Weighted clusters for the SU(4) Heisenberg model on a 1/3-depleted square lattice, J = (0.5, 0.6, 1)

SU(4) spins, each with four colours, sit on an infinite square lattice with 1/3 of its sites removed. Its 2D cell has four sites (A, B, C1, C2), and B(−1,0) is B shifted by (−1,0) cells. Each cell's five bonds form three symmetry classes:
class 1, J₁ = 0.5: A–B, A–B(−1,0) (making chains)
class 2, J₂ = 0.6: A–C1, A–C2 (making three-site paths)
class 3, J₃ = 1: C1–C2(0,1) (making dimers)
H = Σ J Pᵢⱼ counts each bond once. Pᵢⱼ swaps two sites' colours. Bound the ground-state energy per site, e.

Bounds are rounded outwards (lower ones down, upper ones up). Gaps and percentages come from the printed numbers.

Let p₁, p₂, p₃ be the means of ⟨P⟩ over each class. Then e = 0.25 p₁ + 0.3 p₂ + 0.25 p₃. The contents of Young diagrams with at most four rows show p₂ ≥ −1 on a bond, p₃ ≥ −1 on a bond and 2p₁ + 2p₂ ≥ −3 on a four-arm star (A, B, C1, C2, B(−1,0)). Multiplying by 0.05, 0.25 and 0.125 and summing gives e ≥ −0.6750.

Any state bounds e from above. These repeat a unit along the given cell vectors, perhaps with commuting or disjoint gates on top, so that interval arithmetic can evaluate them on the infinite lattice.
optimized unit | repeated by | e ≤
four unentangled spins | (1,0) (0,1) | 10⁻⁶
one 8-site cluster | (1,0) (0,2) | −0.4767
one 8-site cluster joined by two 2-site gates | (1,0) (0,2) | −0.4808

For Anderson's cluster bound, spread one cell's total couplings, 1 for p₁, 1.2 for p₂ and 1 for p₃, over the matching terms in a cluster, to make an operator W. Averaged over its symmetry copies, ⟨W⟩ = 4e in the ground state, so e ≥ λ/4 for its lowest eigenvalue λ. The weights can be tuned, and other terms added with weights that cancel over equivalent places, since neither changes that average. These are four of 17 clusters tried with tuned weights, each the best trade-off of bound and simplicity in its size range, except II, picked as a weaker contrast:
I, A with its four neighbours and two further sites: A, B, B(−1,0), C1, C2, C1(0,−1), C2(0,1)
II, C1 with its two neighbours and four further sites: C1, A, C2(0,1), B, B(−1,0), A(1,0), A(−1,0)
III, A with its four neighbours and four further sites: A, B, B(−1,0), C1, C2, A(1,0), A(−1,0), C1(0,−1), C2(0,1)
IV, C1 with its two neighbours and seven further sites: C1, A, C2(0,1), A(0,1), C2, C1(0,−1), B, B(−1,0), A(1,0), A(−1,0)

The table has certified lower bounds on e, with the number of free weights in brackets. The gap is from a row's best bound to the best trial state's energy, relative to 0.6808, that state's depth below the infinite-temperature energy 0.2.
cluster | sites | bonds by class | equal weights | tuned weights | added pair terms | added three-site terms | gap | seconds
I | 7 | 2+2+2 | −0.5883 | none free | none free | none free | 16% | <0.1
II | 7 | 4+1+1 | −0.7062 | −0.6755 (1) | none free | none free | 29% | 0.3
III | 9 | 4+2+2 | −0.6151 | −0.5641 (1) | none free | not run | 12% | 0.5
IV | 10 | 4+3+2 | −0.6262 | −0.5640 (4) | −0.5617 (11) | not run | 12% | 5
On IV, tuned weights close 43% of the gap from −0.6262 and added pair terms 1.6%.

Number the sites of III from 1 to 9. Each row's terms share its weight evenly.
for | terms | equal weight | mean in a ground state of that W | tuned weight
p₁ | 1–2, 1–3 | 0.5 | −0.138 | 0.83
p₁ | 2–6, 3–7 | 0.5 | −0.970 | 0.17
p₂ | 1–4, 1–5 | 1.2 | −0.821 | 1.2
p₃ | 4–9, 5–8 | 1 | −0.920 | 1
Equal weights let p₁ be −0.970 on 2–6 but −0.138 on the equivalent 1–2. Tuning gives these two terms the weights 0.085 and 0.42, and both means become −0.628 in a mixture of the tuned W's lowest states. For the Young diagrams [4,2,2,1], [4,3,1,1], [3,2,2,2], [3,3,2,1], [5,2,1,1], W's lowest levels are −2.2563, −2.2548, −2.2478, −2.2441, −2.1550, and no other sector goes below the least of them. With these rounded weights, interval Cholesky factorization proves W ≥ −2.2564, so e ≥ −0.5641.

The best lower bound is the table's entry for IV with added pair terms, whose certificate isn't printed. So −0.5617 ≤ e ≤ −0.4808, which is 0.4808 to 0.5617 below the unentangled state's 0. Diagonalizing 8 sites with periods (2,0) (0,1) gives an uncertified −0.6750, which the lower bound rules out for the infinite lattice.
uncertified mean | optimum of cluster IV | best trial state | difference × coefficient in e
p₁ | −0.6156 | −0.3545 | 0.0653
p₂ | −0.6013 | −0.5136 | 0.0263
p₃ | −0.9095 | −0.9527 | −0.0108
The last column adds up to 0.0808, which differs from cluster IV's gap of 0.0809 owing to rounding.

Reusing cluster I, without added terms, at other values of J₁ gives these bounds, beside its uncertified means:
J₁ | e ≥ | p₁ | p₂ | p₃
−0.1 | −0.5159 | 0.50 | −0.86 | −0.93
0.1 | −0.4907 | 0.01 | −0.87 | −0.92
0.3 | −0.5071 | −0.73 | −0.56 | −0.91
0.7 | −0.6840 | −0.97 | −0.41 | −0.88
0.9 | −0.7820 | −0.99 | −0.40 | −0.88
1.3 | −0.9802 | −0.99 | −0.39 | −0.87
Used as a trial state at another J₁, the original ground state has energy e + (0.5 p₁)(J₁ − 0.5), which can't be below that row's bound. Since e ≤ −0.4808, J₁ = 0.1 gives p₁ ≤ (−0.4907 + 0.4808)/(−0.2) ≤ 0.050.